Deep tunnelling of CF₃ in trifluoromethyl cyanate

The CF₃ group of trifluoromethyl cyanate (SMILES N#COC(F)(F)F) turns about its C–O bond. In cm⁻¹, on 2π-periodic functions,

H = −0.811 d²/dφ² + V, V = 627(1 − cos 3φ)/2 + 8(1 − cos 6φ)/2.

V was fitted to MP2/def2-TZVP energies along a relaxed scan, and F = 0.811 comes from the reduced moment of inertia; the rounded numbers define H.

The ground state, of energy E₀, has period 2π/3. The lowest level whose state gains a phase exp(2πi/3) over that angle lies higher by δ. Bound δ without subtracting two energies. All claims are about this model, not about experiment.

Bounds on E₀, δ and the integrals M and R are rounded outwards (lower ones down, upper ones up), but the tabulated q± and ψ± to the nearest. Ratios, percentages and bounds on δ come from the printed numbers.

Put θ = 3φ, let ψ be the ground state, and write M = ∫ψ² dθ and R = ∫ψ⁻² dθ over one period. Write the other state as fψ, with f(θ + 2π) = exp(2πi/3)f(θ). Then δ = min 7.299∫ψ²|f′|²/∫ψ²|f|². Over any period f changes by √3|f|, so by Cauchy–Schwarz 3|f|² ≤ R∫ψ²|f′|², and δ ≥ 21.897/(MR). Since 4·8 < 627, V rises all the way from θ = 0 to π, and ψ falls. Now try f = 1 + (exp(2πi/3) − 1)t, with t(θ) = R⁻¹∫₀^θ ψ⁻². It has |f|² = 1 − 3t(1 − t), and ψ²t ≤ θ/R up to π, so ∫ψ²|f|² ≥ M − 3π²/R and δ ≤ 21.897/(MR − 3π²).

A rough E₀ is enough. With c = cos θ, exp(4.6c) has local energy 167.0532 − 279.9246c + 146.4468c² ≥ 33.28, which is Barta's lower bound. The state cos^18(θ/2) has ⟨c⟩ = 18/19 and energy 7.299·18²/140 + 627/38 + 8·37/(19·20) ≈ 16.892 + 16.500 + 0.779. So 33.28 ≤ E₀ ≤ 34.18.

Start at the barrier top with ψ = 1, ψ′ = 0, and follow ψ″ = qψ, q = (V − E₀)/7.299, into the well. By Sturm's comparison a larger q makes ψ larger. On 8 steps of 22.5°, use q₊ = (max V − 33.28)/7.299 or q₋ = (min V − 34.18)/7.299, with values of ψ± at each step's end:

θ | V | q₋ | q₊ | ψ₋ | ψ₊
180° to 157.5° | 627.0 to 604.3 | 78.11 | 81.34 | 16.1 | 17.3
157.5° to 135° | 604.3 to 539.2 | 69.19 | 78.23 | 435 | 562
135° to 112.5° | 539.2 to 440.3 | 55.64 | 69.31 | 8600 | 15200
112.5° to 90° | 440.3 to 321.5 | 39.36 | 55.76 | 111000 | 303000
90° to 67.5° | 321.5 to 200.4 | 22.77 | 39.49 | 831000 | 3900000
67.5° to 45° | 200.4 to 95.8 | 8.445 | 22.89 | 3370000 | 2.95×10⁷
45° to 22.5° | 95.8 to 25.0 | −1.253 | 8.569 | 6950000 | 1.20×10⁸
22.5° to 0° | 25.0 to 0.0 | −4.683 | −1.130 | held | 2.51×10⁸

The first entries are cosh(8.838π/8) and cosh(9.019π/8). ψ₋ is held constant from the step on which it would turn down, since the true ψ keeps rising. Integrating exactly, M ≤ 2∫ψ₊² ≤ 3.32×10¹⁶ and R ≤ 2∫ψ₋⁻² ≤ 0.2264, which already proves δ ≥ 2.91×10⁻¹⁵ cm⁻¹. The table refines the steps, and its starred rows use 34.1497 ≤ E₀ ≤ 34.1499, from 17 plane waves and a Schur complement.

steps | M | R | δ | upper/lower | time
8 | [6.38×10¹³, 3.32×10¹⁶] | [0.2217, 0.2264] | [2.91×10⁻¹⁵, 1.55×10⁻¹²] | 530 | 1 ms
20 | [4.77×10¹⁴, 5.94×10¹⁵] | [0.22180, 0.22275] | [1.65×10⁻¹⁴, 2.07×10⁻¹³] | 13 | 2 ms
100 | [1.30×10¹⁵, 2.27×10¹⁵] | [0.22188, 0.22216] | [4.34×10⁻¹⁴, 7.60×10⁻¹⁴] | 1.75 | 7 ms
500 | [1.58×10¹⁵, 1.87×10¹⁵] | [0.22191, 0.22211] | [5.27×10⁻¹⁴, 6.25×10⁻¹⁴] | 1.19 | 40 ms
2500 | [1.64×10¹⁵, 1.80×10¹⁵] | [0.22192, 0.22210] | [5.47×10⁻¹⁴, 6.02×10⁻¹⁴] | 1.10 | 200 ms
2500* | [1.650×10¹⁵, 1.684×10¹⁵] | [0.2220866, 0.2220907] | [5.85×10⁻¹⁴, 5.98×10⁻¹⁴] | 1.022 | 200 ms
20000* | [1.6649×10¹⁵, 1.6691×10¹⁵] | [0.22208837, 0.22208891] | [5.907×10⁻¹⁴, 5.923×10⁻¹⁴] | 1.0027 | 1.4 s

At 2500 steps the rough E₀ accounts for 77% of ln(upper/lower). In the end E₀ is known to 0.0002 cm⁻¹ and δ to 1.6×10⁻¹⁶, or 0.27% of itself; subtraction would need both levels to 18 digits (uncertified, it gives 5.9147×10⁻¹⁴). Half a tunnelling period of the CF₃ group in trifluoromethyl cyanate is about 280 s. Mathieu's deep-well formula 43.794·√(2/π)·s^(3/4)·exp(−4√s), with s = 627/7.299 ≈ 85.9022 and the term 8(1 − cos 6φ)/2 ignored, gives 7.82×10⁻¹⁴, or 1.32 times the lower bound.

Gaps and ratios use the printed bounds unless stated. Intermediate decimals and uncertified values are each rounded from full precision. The final bounds are the row with 20000 steps, and the worked staircase is the first row.